Frustrating spins 1/2 and 1 on an 8-site fragment of the kagome lattice

Sites 1…6 have spin s = 1/2; sites 7, 8 have spin s = 1. H = Σ J Sᵢ·Sⱼ over 10 bonds:
J = 4 on 1–4, 2–5, 2–6, 3–4, 4–5
J = 1 on 6–7, 6–8
J = x on 1–3, 5–6, 7–8
As x rises from 0, bound the first point x* at which the ground state's total spin changes.

Bounds are rounded outwards (lower ones down, upper ones up), and the intercepts and slopes of the states' lines are rounded up. Percentages come from the printed bounds.

Write H = A + xB. For x ≤ 0, Lieb–Mattis applies to the sublattices {1,3,5,6} and {2,4,7,8}, of spins 4×1/2 = 2 and 2×1/2 + 2×1 = 3, so S = 1. Let E be the lowest energy with S = 1, and F that of the other 5 sectors. Certified diagonalization (<0.1 s) gives, at x = 0:
S | multiplets | energy ≥ | slope ⟨B⟩ ≤
0 | 19 | −9.417 | −0.518
1 | 43 | −9.820 | 1.476
2 | 40 | −9.600 | 1.454
3 | 22 | −8.469 | 1.412
4 | 7 | −2.449 | 1.442
The one sector left out has energy ≥ 5.999.

Split B into solvable pieces:
  S₁·S₃ ≥ −(1/2)×(1/2 + 1) = −0.75
  S₅·S₆ ≥ −(1/2)×(1/2 + 1) = −0.75
  S₇·S₈ ≥ −1×(1 + 1) = −2
So B ≥ −0.75 − 0.75 − 2 = −3.5. By Weyl, F ≥ −9.6 − 3.5x while E's state at x = 0 gives E ≤ −9.819 + 1.476x, so x* ≥ 0.219/4.976 ≥ 0.0440.

E and F are concave, so they lie above their chords and below their states' lines ⟨A⟩ + x⟨B⟩. The spin holds while one of E's lines is under F's chords, and has changed once one of F's lines is under E's chords. A coarse scan first finds the spin changed at x = 0.5, so start there.
x = 0.5: E ≥ −9.53 with line −9.262 − 0.534x, and F ≥ −9.677 (S = 0) with line −9.415 − 0.52x.
  −9.819 + 1.476x minus F's chord is −0.219 at 0 and 0.596 at 0.5, so x* ≥ 0.5×0.219/0.815 ≥ 0.13.
  −9.415 − 0.52x minus E's chord is 0.405 at 0 and −0.145 at 0.5, so x* ≤ 0.5×0.405/0.55 ≤ 0.37.
x = 0.3: E ≥ −9.423 with line −9.263 − 0.532x, and F ≥ −9.573 (S = 0) with line −9.416 − 0.519x.
  −9.819 + 1.476x minus F's chord is −0.219 at 0 and 0.1968 at 0.3, so x* ≥ 0.3×0.219/0.4158 ≥ 0.158.
  −9.416 − 0.519x minus E's chord is 0.404 at 0 and −0.1487 at 0.3, so x* ≤ 0.3×0.404/0.5527 ≤ 0.220.
x = 0.2: E ≥ −9.525 with line −9.819 + 1.475x, and F ≥ −9.521 (S = 0) with line −9.416 − 0.519x.
  [0, 0.2] is safe: at worst, at 0.2, −9.524 < −9.521.
  −9.819 + 1.475x minus F's chord is −0.003 at 0.2 and 0.1965 at 0.3, so x* ≥ 0.2 + 0.1×0.003/0.1995 ≥ 0.2015.
  −9.416 − 0.519x minus E's chord is 0.0052 at 0.2 and −0.1487 at 0.3, so x* ≤ 0.2 + 0.1×0.0052/0.1539 ≤ 0.2034.
x = 0.204: E ≥ −9.5188 with line −9.8194 + 1.4742x, and F ≥ −9.5224 (S = 0) with line −9.4163 − 0.5195x.
  −9.8194 + 1.4742x minus F's chord is −0.00356 at 0.2 and 0.0037368 at 0.204, so x* ≥ 0.2 + 0.004×0.00356/0.0072968 ≥ 0.2019.
  −9.4163 − 0.5195x minus E's chord is 0.0048 at 0.2 and −0.003478 at 0.204, so x* ≤ 0.2 + 0.004×0.0048/0.008278 ≤ 0.2024.

So 0.2019 ≤ x* ≤ 0.2024. The width is 0.25% of the lower end, and Weyl's bound reached 22% of that end. To first order in x, S = 0 would cross at (−9.417 + 9.82)/(1.476 + 0.518) ≈ 0.202. Classical spins start to cant near 0.250. Further diagonalization finds a ground state with S = 0 at x = 0.203 and 0.5; S = 1 at x = 1, 1.5 and 2; S = 0 at x = 3, 5 and 10.